A donor in a flat parabolic dot and a perpendicular magnetic field

The confinement has ω_x = 1 and ω_y = 4, and B = 1 lies along z. In effective atomic units and without spin, H = ½(p + A)² + ½x² + 8y² − 1/r, with A = (−0.8y, 0.2x). Enclose E, the lowest level with odd parity under (x, y) → (−x, −y), in the 2D continuum.

Bounds, including intermediate ones, are rounded outwards (lower ones down, upper ones up), and each ε up to which W ≥ 0 is proved is rounded down. Gaps and percentages come from the printed numbers.

Expanded, H = H₀ − 1/r with H₀ = ½p² + 0.52x² + 8.32y² + 0.2x p_y − 0.8y p_x. Its normal modes have Ω⁴ − 18Ω² + 16 = 0, or Ω = 0.9684 and 4.131, with one quantum of 0.9684 for the odd parity. So its spectrum in the sector starts at E₀ ≈ 3.518.

By the diamagnetic inequality, 0.375(p + A)² − 1/r ≥ −2/0.75. The rest of H is at least 1.752, so E ≥ −0.915. Giving 0.155p² to the attraction puts its level n = 3/2 at −(2/9)/0.31. Then H₀ − 0.155p² has Ω⁴ − 12.5192Ω² + 7.346 = 0, or Ω = 0.7856 and 3.450, with one quantum of 0.7856 for the odd parity, so it's at least 2.903. Together, E ≥ 2.186. From above, the trial function r e^(−λr) with n, m = 3/2, −1 has ⟨H⟩ = 0.5λ² − (2/3)λ − 0.5 + 22.1/λ², and λ = 2.8 gives E ≤ 4.373.

To prove E ≥ ε, show that H − ε has no negative eigenvalue. For a share t of the kinetic energy, write H − ε = [t(p² + λ²)/2 − 1/r] + W. The bracket is diagonal in the Sturmians, which are Coulomb functions with the common exponent λ and ⟨1/r⟩ = 1. Its entries are tλn − 1, with n = radial nodes + |m| + ½, so only the first few are negative. If W ≥ 0, then W ≥ WP(PWP)⁻¹PW for any projector P (Aronszajn), and with P on a few Sturmians that leaves a finite matrix.

Now P takes all Sturmians with n ≤ N. The upper bound is Rayleigh–Ritz's in the same shells, with its own λ, and both are checked in interval arithmetic.
N | functions | λ | t | lower | upper | gap/binding | seconds, given λ
3/2 | 2 | 3 | 0.188 | 2.30 | 3.36 | 0.94 | 0.01
5/2 | 4 | 2.4 | 0.243 | 2.346 | 3.03 | 0.61 | 0.02
7/2 | 8 | 3 | 0.181 | 2.359 | 2.55 | 0.17 | 0.02
11/2 | 18 | 4 | 0.1148 | 2.3852 | 2.417 | 0.028 | 0.03
15/2 | 32 | 4 | 0.1144 | 2.3890 | 2.3934 | 0.0039 | 0.03
21/2 | 60 | 4 | 0.1143 | 2.39000 | 2.39046 | 4.1e-4 | 0.05
29/2 | 112 | 4 | 0.1143 | 2.390113 | 2.3901418 | 2.6e-5 | 0.1
41/2 | 220 | 4 | 0.1143 | 2.3901350 | 2.39013710 | 1.9e-6 | 0.3
57/2 | 420 | 6 | 0.056 | 2.39013709078 | 2.39013709095 | 1.5e-10 | 0.2
With E₀ ≈ 3.517880683509, the binding energy obeys 1.12774359255 ≤ E₀ − E ≤ 1.12774359273, and relative gaps use its lower end. The earlier lower bounds fall short of the best upper one by 293% (diamagnetic inequality) and 18% (shared kinetic energy). For a host like GaAs (mass 0.067, permittivity 12.5) the energy unit is 11.7 meV, so this level lies about 13.2 meV below E₀ at 6.75 T.

Keeping only the lowest angular momenta, at N = 29/2 and the same λ, with t searched afresh:
max abs(m) | its weight in ψ at N = 57/2 (uncertified) | lower | upper
1 | 0.9015 | 2.353 | 2.94
3 | 0.0885 | 2.3852 | 2.480
5 | 0.0089 | 2.3892 | 2.404
7 | 9.2e-4 | 2.38992 | 2.3921
9 | 9.5e-5 | 2.390081 | 2.39040

At N = 29/2 and λ = 4, a small t leaves more Sturmians with tλn < 1, and a large t makes W ≥ 0 fail sooner:
t | 1/(tλ) | W ≥ 0 is proved up to ε = | lower
0.01 | 25.0 | 3.419 | none found
0.03 | 8.33 | 3.223 | 2.3883
0.06 | 4.17 | 2.927 | 2.38961
0.1143 | 2.19 | 2.3902 | 2.390113
0.22 | 1.14 | 1.334 | 1.33

The best Ritz function's moments (uncertified), with the first trial's in brackets, are ⟨1/r⟩ ≈ 1.24 (1.87), ⟨x²⟩ ≈ 1.05 (0.319), ⟨y²⟩ ≈ 0.123 (0.319) and ⟨L_z⟩ ≈ −0.313 (−1.00).

Other levels, bounded the same way:
sector | level | lower | upper | level − E ≥ | ≤
even m | 1 | −1.0658 | −1.0656 | −3.4560 | −3.4557

Varying a factor on the confining frequencies:
factor | E₀ | binding at least | at most
0.3 | 1.130 | 0.7648 | 0.7649
0.7 | 2.477 | 0.9791 | 0.9793
1 | 3.518 | 1.1277 | 1.1278
1.4 | 4.912 | 1.3030 | 1.3031